21 free fermions in a floor plan of eleven rectangles

· · A B · ·
· · C D E F
G H I · · ·
· J K · · ·

The lettered columns are 1, 3, 2, 2, 1 and 2 wide, and the rows, from the top, 1, 1, 2 and 3 high. Spinless fermions fill the lowest 21 levels λₙ of the continuum −∇² in their union, which has hard walls. Bound each level and the total energy. How sharp is Yang's inequality?

Bounds are rounded outwards (lower ones down, upper ones up). Gaps and percentages come from the printed bounds.

With area 38, the Li–Yau bound on the sum is 2π×21²/38 ≥ 72.91. Cutting the region into rectangles, and freeing each side that isn't entirely wall, lowers every level. A rectangle's levels are π² times the sum of (half-waves/length)² along x and y:

piece | size | hard on | levels/π²
AC | 2×2 | left, top | (1/4)² + (1/4)² = 1/8; (1/4)² + (3/4)² = 5/8; (3/4)² + (1/4)² = 5/8; too high: (3/4)² + (3/4)² = 9/8
BD | 2×2 | bottom, top | 0 + (1/2)² = 1/4; (1/2)² + (1/2)² = 1/2; too high: 0 + 1 = 1
EF | 3×1 | right, bottom, top | too high: (1/6)² + 1 = 37/36
GH | 4×2 | left, top | (1/8)² + (1/4)² = 5/64; (3/8)² + (1/4)² = 13/64; (5/8)² + (1/4)² = 29/64; (1/8)² + (3/4)² = 37/64; (3/8)² + (3/4)² = 45/64; too high: (7/8)² + (1/4)² = 53/64
I | 2×2 | right | (1/4)² + 0 = 1/16; (1/4)² + (1/2)² = 5/16; (3/4)² + 0 = 9/16; too high: (3/4)² + (1/2)² = 13/16
JK | 5×3 | left, right, bottom | (1/5)² + (1/6)² = 61/900; (2/5)² + (1/6)² = 169/900; (1/5)² + (1/2)² = 29/100; (3/5)² + (1/6)² = 349/900; (2/5)² + (1/2)² = 41/100; (3/5)² + (1/2)² = 61/100; (4/5)² + (1/6)² = 601/900; (1/5)² + (5/6)² = 661/900; too high: (2/5)² + (5/6)² = 769/900

Hard partitions raise every level:

piece | size | levels/π²
ABCD | 4×2 | (1/4)² + (1/2)² = 5/16; (1/2)² + (1/2)² = 1/2; (3/4)² + (1/2)² = 13/16; (1/4)² + 1 = 17/16; too high: (1/2)² + 1 = 5/4
EF | 3×1 | too high: (1/3)² + 1 = 10/9
G | 1×2 | too high: 1 + (1/2)² = 5/4
HIJK | 5×5 | (1/5)² + (1/5)² = 2/25; (1/5)² + (2/5)² = 1/5; (2/5)² + (1/5)² = 1/5; (2/5)² + (2/5)² = 8/25; (1/5)² + (3/5)² = 2/5; (3/5)² + (1/5)² = 2/5; (2/5)² + (3/5)² = 13/25; (3/5)² + (2/5)² = 13/25; (1/5)² + (4/5)² = 17/25; (4/5)² + (1/5)² = 17/25; (3/5)² + (3/5)² = 18/25; (2/5)² + (4/5)² = 4/5; (4/5)² + (2/5)² = 4/5; (3/5)² + (4/5)² = 1; (4/5)² + (3/5)² = 1; (1/5)² + 1 = 26/25; 1 + (1/5)² = 26/25; too high: (2/5)² + 1 = 29/25

Crouzeix–Raviart levels μₙ on triangles of diameter at most h give 1/λₙ ≤ 1/μₙ + (0.1893h)² (Liu). This proves λ₂₄ ≥ 10.6, which lets the Lehmann–Goerisch method turn 23 piecewise polynomial Ritz functions into lower bounds. Level by level, there are four lower bounds and two upper ones:

n | ≥ cut | ≥ enclosing 11×7 box | ≥ Liu | ≥ Lehmann | ≤ Ritz | ≤ partitioned
1 | 0.61 | 0.28 | 0.75 | 0.75826 | 0.75827 | 0.79
2 | 0.66 | 0.52 | 1.79 | 1.80330 | 1.80331 | 1.98
3 | 0.77 | 0.88 | 1.85 | 1.86251 | 1.86253 | 1.98
4 | 1.23 | 0.93 | 2.43 | 2.45491 | 2.45493 | 3.09
5 | 1.85 | 1.13 | 2.92 | 2.95060 | 2.95061 | 3.16
6 | 2.00 | 1.50 | 3.50 | 3.53558 | 3.53559 | 3.95
7 | 2.46 | 1.53 | 3.81 | 3.84364 | 3.84366 | 3.95
8 | 2.86 | 1.89 | 4.22 | 4.26213 | 4.26215 | 4.94
9 | 3.08 | 2.11 | 4.49 | 4.53739 | 4.53741 | 5.14
10 | 3.82 | 2.13 | 4.95 | 5.00885 | 5.00886 | 5.14
11 | 4.04 | 2.24 | 5.75 | 5.82229 | 5.82232 | 6.72
12 | 4.47 | 2.54 | 6.13 | 6.20926 | 6.20932 | 6.72
13 | 4.93 | 2.84 | 6.68 | 6.77640 | 6.77648 | 7.11
14 | 5.55 | 3.11 | 6.88 | 6.96834 | 6.96844 | 7.90
15 | 5.70 | 3.13 | 7.18 | 7.29672 | 7.29682 | 7.90
16 | 6.02 | 3.30 | 7.50 | 7.62308 | 7.62320 | 8.02
17 | 6.16 | 3.54 | 8.05 | 8.18304 | 8.18327 | 9.87
18 | 6.16 | 3.74 | 8.36 | 8.51138 | 8.51165 | 9.87
19 | 6.59 | 3.85 | 9.22 | 9.41728 | 9.41813 | 10.27
20 | 6.93 | 3.95 | 9.56 | 9.75442 | 9.75576 | 10.27
21 | 7.24 | 4.19 | 9.84 | 10.03317 | 10.03500 | 10.49

Below, bracketing sums the cut and partitioned columns, and the finer Liu row and the last row sum theirs. The other rows are separate runs. Rows with a polynomial degree use Lehmann–Goerisch and Ritz, on meshes that are plain or graded towards the re-entrant corners. Liu's totals are compared with the last upper bound.

method | size | total ≥ | total ≤ | gap/upper | time
bracketing | 6 and 4 pieces | 83 | 130 | 36% | –
Liu, h = 0.75 | 544 edges | 96.99 | – | 18% | 80 ms
Liu, h = 0.19 | 9088 edges | 115.8 | – | 1.5% | 1.7 s
degree 2 | 161 functions | no bound, as Ritz value 23 is 11.45 | 123.8 | – | 10 ms
degree 3 | 385 functions | 109.2 | 118.2 | 7.6% | 50 ms
degree 3, graded | 793 functions | 111.4 | 118.0 | 5.6% | 0.1 s
degree 5, graded | 3441 functions | 117.6125 | 117.6178 | 0.0045% | 0.4 s

In the plane, Yang's second inequality limits each level to three times the mean of those before it. For n = 2 to 21, the Ritz values make that at most 2.28, 3.85, 4.43, 5.16, 5.90, 6.69, 7.38, 8.06, 8.67, 9.31, 10.1, 10.8, 11.5, 12.2, 12.9, 13.5, 14.1, 14.8, 15.5, 16.2. It comes closest at n = 2, where Lehmann's bound is 79% of the limit.